Concavity in a coupling for hard-core bosons on a pentagonal bipyramid

The bonds ⟨ij⟩ are 1–2, 1–5, 1–6, 1–7, 2–3, 2–6, 2–7, 3–4, 3–6, 3–7, 4–5, 4–6, 4–7, 5–6, 5–7. N bosons, at most one to a site, have H = Σ [V nᵢnⱼ − t(bᵢ†bⱼ + bⱼ†bᵢ)]. Bound the lowest eigenvalue E(V) over the whole range given, and at its midpoint the ground-state mean O of dH/dV, which is Σ nᵢnⱼ.
  (a) N = 5; t = 3; −4 ≤ V ≤ 2
  (b) N = 5; t = 3 on 1–2, 1–5, 2–3, 3–4, 4–5 and 2 elsewhere; 3 ≤ V ≤ 9
  (c) N = 5; t = 1 on 1–2, 1–5, 2–3, 3–4, 4–5 and 3 elsewhere; −1 ≤ V ≤ 3
  (d) N = 5; t = 3; −7 ≤ V ≤ −1

Bounds are rounded outwards (lower ones down, upper ones up). Percentages come from the rounded numbers as printed.

(a) No off-diagonal element is positive, so by Perron–Frobenius some ground state is nonnegative and has every symmetry. Up to the site permutations (1 2 3 4 5), (6 7) and (1 2)(3 5), the amplitudes (with their weights) are ψ₁ on 1111100 (1), ψ₂ on 1111010 (10), ψ₃ on 1110011 (5), ψ₄ on 1101011 (5). The weight w counts the configurations that share an amplitude. H is symmetric for the squared norm Σ wψ², and ⟨H⟩ = Σ wψ(Hψ)/Σ wψ². On the amplitudes, H acts as
  (Hψ)₁ = 5Vψ₁ − 30ψ₂
  (Hψ)₂ = −3ψ₁ + (−6 + 7V)ψ₂ − 6ψ₃ − 6ψ₄
  (Hψ)₃ = −12ψ₂ + 8Vψ₃ − 6ψ₄
  (Hψ)₄ = −12ψ₂ − 6ψ₃ + (−6 + 7V)ψ₄

For any positive ψ, the lowest level is a weighted average of the entry-by-entry ratios Hψ/ψ, as the overlap of ψ with that nonnegative ground state shows. So the least ratio is a lower bound (Barta). Barta's bound at the two ends:
  at V = −4, ψ = (22, 22, 23, 25) gives Hψ = (−1100, −1102, −1150, −1252) and E ≥ −551/11 ≥ −50.10
  at V = 2, ψ = (37, 22, 17, 23) gives Hψ = (−290, −175, −130, −182) and E ≥ −175/22 ≥ −7.96
A minimum of linear functions is concave, so in between E lies above the chord through these bounds: E ≥ −22.008 + 7.023V, with its left end kept and its slope rounded down.

The trial state (13, 10, 9, 11) gives
  E ≤ [−3900 − 21900 − 8370 − 13200 + (845 + 7000 + 3240 + 4235)V]/(169 + 1000 + 405 + 605) = (−47370 + 15320V)/2179,
so −29.031 ≤ E(−1) ≤ −28.77. The midpoint's ground state is a trial state at both ends, so E(midpoint ± s) ≤ E(midpoint) ± sO. Thus (−7.96 + 28.77)/3 ≤ O ≤ (−28.77 + 50.1)/3, or 6.936 ≤ O ≤ 7.110. Numerically (uncertified) E(−1) ≈ −28.772 and O ≈ 7.038, so the range is 2.5% of |O|.

(b) Now
  (Hψ)₁ = 5Vψ₁ − 20ψ₂
  (Hψ)₂ = −2ψ₁ + (−6 + 7V)ψ₂ − 4ψ₃ − 4ψ₄
  (Hψ)₃ = −8ψ₂ + 8Vψ₃ − 6ψ₄
  (Hψ)₄ = −8ψ₂ − 6ψ₃ + (−6 + 7V)ψ₄

Barta's bound at the two ends:
  at V = 3, ψ = (56, 31, 23, 35) gives Hψ = (220, 121, 94, 139) and E ≥ 121/31 ≥ 3.90
  at V = 9, ψ = (56, 10, 4, 7) gives Hψ = (2320, 414, 166, 295) and E ≥ 207/5 = 41.4
The chord gives E ≥ −14.85 + 6.25V.

The trial state (13, 4, 2, 4) gives
  E ≤ [−1040 − 2960 − 560 − 1360 + (845 + 1120 + 160 + 560)V]/(169 + 160 + 20 + 80) = (−5920 + 2685V)/429,
so 22.650 ≤ E(6) ≤ 23.76. The ends then give (41.4 − 23.76)/3 ≤ O ≤ (23.76 − 3.9)/3, or 5.880 ≤ O ≤ 6.620. Numerically E(6) ≈ 23.714 and O ≈ 6.280, so the range is 12% of |O|.

(c) Now
  (Hψ)₁ = 5Vψ₁ − 30ψ₂
  (Hψ)₂ = −3ψ₁ + (−2 + 7V)ψ₂ − 6ψ₃ − 6ψ₄
  (Hψ)₃ = −12ψ₂ + 8Vψ₃ − 2ψ₄
  (Hψ)₄ = −12ψ₂ − 2ψ₃ + (−2 + 7V)ψ₄

Barta's bound at the two ends:
  at V = −1, ψ = (53, 34, 29, 31) gives Hψ = (−1285, −825, −702, −745) and E ≥ −825/34 ≥ −24.27
  at V = 3, ψ = (42, 17, 11, 14) gives Hψ = (120, 47, 32, 40) and E ≥ 47/17 ≥ 2.76
The chord gives E ≥ −17.5125 + 6.7575V.

The trial state (15, 8, 6, 7) gives
  E ≤ [−3600 − 11120 − 3300 − 4270 + (1125 + 4480 + 1440 + 1715)V]/(225 + 640 + 180 + 245) = (−22290 + 8760V)/1290,
so −10.755 ≤ E(1) ≤ −10.48. The ends then give (2.76 + 10.48)/2 ≤ O ≤ (−10.48 + 24.27)/2, or 6.620 ≤ O ≤ 6.895. Numerically E(1) ≈ −10.492 and O ≈ 6.767, so the range is 4.1% of |O|.

(d) Now
  (Hψ)₁ = 5Vψ₁ − 30ψ₂
  (Hψ)₂ = −3ψ₁ + (−6 + 7V)ψ₂ − 6ψ₃ − 6ψ₄
  (Hψ)₃ = −12ψ₂ + 8Vψ₃ − 6ψ₄
  (Hψ)₄ = −12ψ₂ − 6ψ₃ + (−6 + 7V)ψ₄

Barta's bound at the two ends:
  at V = −7, ψ = (32, 39, 47, 45) gives Hψ = (−2290, −2793, −3370, −3225) and E ≥ −3370/47 ≥ −71.71
  at V = −1, ψ = (38, 30, 27, 33) gives Hψ = (−1090, −864, −774, −951) and E ≥ −317/11 ≥ −28.82
The chord gives E ≥ −21.674 + 7.148V, with its left end kept and its slope rounded down.

The trial state (13, 13, 14, 15) gives
  E ≤ [−5070 − 37830 − 17220 − 24750 + (845 + 11830 + 7840 + 7875)V]/(169 + 1690 + 980 + 1125) = (−84870 + 28390V)/3964,
so −50.266 ≤ E(−4) ≤ −50.05. The ends then give (−28.82 + 50.05)/3 ≤ O ≤ (−50.05 + 71.71)/3, or 7.076 ≤ O ≤ 7.220. Numerically E(−4) ≈ −50.062 and O ≈ 7.150, so the range is 2.0% of |O|.